Is the ground state in a magnetic field rotationally symmetric?

(a) A particle in the plane has H = −∇² − BL + B²r²/4 + v, with L its angular momentum, B = 3 and v = r⁴/4 − 8r². Let E(m) be its lowest energy with L = m. Without a field the ground state has m = 0. Prove or refute that it still has.
(b) As in (a), with v = r⁴/4 − 16r².

Bounds are rounded outwards (lower ones down, upper ones up). Differences and percentages come from the rounded numbers as printed.

(a) For ψ = rᵐe^(imθ)f(r) with m ≥ 0, f is a radial function in 2m + 2 dimensions with V = v + B²r²/4 − mB, and E(−m) = E(m) + 2mB.

For m = 5, V = r⁴/4 − 23r²/4 − 15. Take f = φ = r¹⁴ e^(−5r²/6), so that f′/φ = 14/r − 5r/3. Averaging over the normalized φ², ⟨rⁿ⁺²⟩/⟨rⁿ⟩ = 3(n + 40)/10, so ⟨1/r²⟩ = 5/57, ⟨r²⟩ = 12 and ⟨r⁴⟩ = 756/5. Then
  kinetic = ⟨25r²/9 − 140/3 + 196/r²⟩ = 100/3 − 140/3 + 980/57 = 220/57
  potential = ⟨r⁴/4 − 23r²/4 − 15⟩ = 189/5 − 69 − 15 = −231/5
and E(5) ≤ 220/57 − 231/5 = −12067/285 < −42.34.

For m = 0, V = r⁴/4 − 23r²/4. For real W(r), integrating ‖ψ′ + Wψ‖² by parts gives H = A†A + U, with A = d/dr + W and U = V + div W − W², where div W = W′ + W/r (it is enough to treat ψ that vanish near r = 0). As A†A ≥ 0, E(0) ≥ inf U, and a number lies under U if the difference can be written with no negative term. With W = ar², U = (1/4 − a²)r⁴ − 23r²/4 + 3ar, and inf U is largest near a = 0.0383. For W = r²/10,
  div W = 3r/10 and W² = r⁴/100
  U = 6r⁴/25 − 23r²/4 + 3r/10
  U + 168/5 = 6r⁴/25 − 23r²/4 + 3r/10 + 168/5 = r(r − 7/2)²(6r/25 + 42/25) + (307/100)(r − 1014/307)² + 831/7675 ≥ 0
so E(0) ≥ −168/5 = −33.6.

So the claim is false. Uncertified, the levels for m = 0 to 5 are −29.740, −32.645, −35.362, −37.895, −40.247 and −42.425. The proved E(0) − E(5) ≥ −33.6 + 42.34 = 8.74 is 69% of the numerical difference.

(b) For m = 5, V = r⁴/4 − 55r²/4 − 15. Take f = φ = r^(299/5) e^(−6r²/5), so that f′/φ = 299/(5r) − 12r/5. Averaging over the normalized φ², ⟨rⁿ⁺²⟩/⟨rⁿ⟩ = (5n + 658)/24, so ⟨1/r²⟩ = 1/27, ⟨r²⟩ = 329/12 and ⟨r⁴⟩ = 54943/72. Then
  kinetic = ⟨144r²/25 − 7176/25 + 89401/(25r²)⟩ = 3948/25 − 7176/25 + 89401/675 = 449/135
  potential = ⟨r⁴/4 − 55r²/4 − 15⟩ = 54943/288 − 18095/48 − 15 = −57947/288
and E(5) ≤ 449/135 − 57947/288 < −197.87.

For m = 0, V = r⁴/4 − 55r²/4. With W = ar², U = (1/4 − a²)r⁴ − 55r²/4 + 3ar, and inf U is largest near a = 0.0104. For W = r²/50,
  div W = 3r/50 and W² = r⁴/2500
  U = 156r⁴/625 − 55r²/4 + 3r/50
  U + 190 = 156r⁴/625 − 55r²/4 + 3r/50 + 190 = (r − 21/4)²(156r²/625 + 1638r/625 + 8611/1250) + 783r/5000 + 2549/20000 ≥ 0
so E(0) ≥ −190.

So the claim is false. Uncertified, the levels for m = 0 to 5 are −183.846, −186.809, −189.698, −192.512, −195.252 and −197.919. The proved E(0) − E(5) ≥ −190 + 197.87 = 7.87 is 56% of the numerical difference.